Li²⁺ in a slit ball: Temple and Lehmann bounds

In atomic units, H = −½∇² − 3/r acts in the 3D continuum region r < 1.5, 0 < φ < 2π, with ψ = 0 at r = 1.5 and ψ = 0 on the flat part of the boundary. The wave function is regular at r = 0. Enclose E, the lowest level with the angular factor (sin θ)^(1/2) sin(φ/2). Levels are counted within that sector.

Bounds, including intermediate ones, are rounded outwards (lower ones down, upper ones up). Gaps and percentages come from the printed numbers.

If E < ρ ≤ E₂, the second level, then (H − E)(H − ρ) ≥ 0. That gives Temple's E ≥ ⟨H⟩ − variance/(ρ − ⟨H⟩) whenever ⟨H⟩ < ρ. Removing the wall at r = 1.5 lowers every level, to the Coulomb level n = 1/2 + 2 = 5/2, so E₂ ≥ −3²/(2·2.5²) = −0.7200. A share 0.43 of the kinetic energy holds −3/r above its level n = 3/2, −2/0.43. The other 0.57 sees the empty cavity, whose second level exceeds 10.93, so E₂ ≥ 0.57·10.93 − 2/0.43 ≥ 1.578. The tangent 3/r ≤ (15/32)/r² + 24/5 turns the empty cavity's Bessel order 1 into 1/4. That function's second positive zero exceeds 5.906, so E₂ ≥ 5.906²/4.5 − 24/5 ≥ 2.951. Rounding down, take ρ = 2.9.

The angular factor is an eigenfunction of the angular Laplacian with eigenvalue −3/4. Put r = 1.5x and write the radial function as r^(1/2) f(x). On 0 < x < 1,
  Hf = [−2x f″ − 6f′ − 18f]/(9x).
The measure is x³ dx, and f needs f(1) = 0. The first three basis functions are
  f₁ = 1 − x,  Hf₁ = −(4/3)/x + 2
  f₂ = x − x²,  Hf₂ = −(2/3)/x − 2/9 + 2x
  f₃ = x² − x³,  Hf₃ = −16/9 + (4/3)x + 2x²
i, j | ⟨fᵢ, fⱼ⟩ | ⟨fᵢ, Hfⱼ⟩ | ⟨Hfᵢ, Hfⱼ⟩
1, 1 | 1/60 | −1/90 | 1/9
1, 2 | 1/105 | 0 | 49/405
2, 2 | 1/168 | 13/1890 | 7/45
1, 3 | 1/168 | 1/315 | 10/81
2, 3 | 1/252 | 31/3780 | 100/567
3, 3 | 1/360 | 1/108 | 1219/5670

Alone, f₁ has ⟨H⟩ = −2/3 ≈ −0.667 and variance 6.222. Subtracting 6.222/3.567 ≈ 1.744 gives E ≥ −2.42.
The 2×2 secular equation 81ε² − 462ε − 728 = 0 has roots −1.2858 and 6.9896 (rounded up), so E ≤ −1.2858. Lehmann's vector, which maximizes the Temple bound, is near
  f = 3f₁ − 2f₂ = 3 − 5x + 2x²,
  Hf = −(8/3)/x + 58/9 − 4x,
with ⟨H⟩ = −274/225 ≈ −1.218 and variance 1.379. Subtracting 1.379/4.118 ≈ 0.335 gives E ≥ −1.553.
The 3×3 secular equation 9ε³ − 228ε² + 720ε + 1424 = 0 has roots −1.3603, 5.4839 and 21.210 (rounded up), so E ≤ −1.3603. Lehmann's vector is near
  f = 5f₁ − 7f₂ + 3f₃ = 5 − 12x + 10x² − 3x³,
  Hf = −2/x + 56/9 − 10x + 6x²,
with ⟨H⟩ = −403/297 ≈ −1.3569 and variance 0.2217. Subtracting 0.2217/4.257 ≈ 0.0521 gives E ≥ −1.4090.

More polynomials close the gap, which is given relative to Δ = E₂ − E ≈ 6.82:
functions | Ritz upper | Temple with Ritz's vector | Lehmann lower | gap/Δ | seconds
1 | −0.6 | −2.5 | −2.5 | 0.28 | 0.001
2 | −1.28 | −1.77 | −1.56 | 0.041 | 0.003
3 | −1.360 | −1.422 | −1.405 | 0.0066 | 0.003
4 | −1.3644 | −1.3678 | −1.3666 | 3.2e-4 | 0.004
6 | −1.36460354 | −1.36460523 | −1.36460444 | 1.3e-7 | 0.006
8 | −1.364603567139 | −1.364603567325 | −1.364603567222 | 1.2e-11 | 0.009

The lower bound that each floor gives, with three functions (the last is min Hψ/ψ for a polynomial with one node):
floor | ρ | Lehmann
free atom | −0.72 | −1.6682
shared kinetic energy | 1.578 | −1.4256
inverse-square tangent | 2.951 | −1.4038
local energy | 5.45 | −1.3775
At ρ = 2.9, raising the lower bound from −1.405 to −1.364603567222 closes 90% of the 3-function gap.

Local-energy bounds on the same level with ∂ψ/∂r = −σψ at r = 1.5:
σ | lower | upper
0 | −2.6530 | −2.6529
0.7 | −2.2826 | −2.2825
7 | −1.5854 | −1.5853
∞ (ψ = 0) | −1.3647 | −1.3646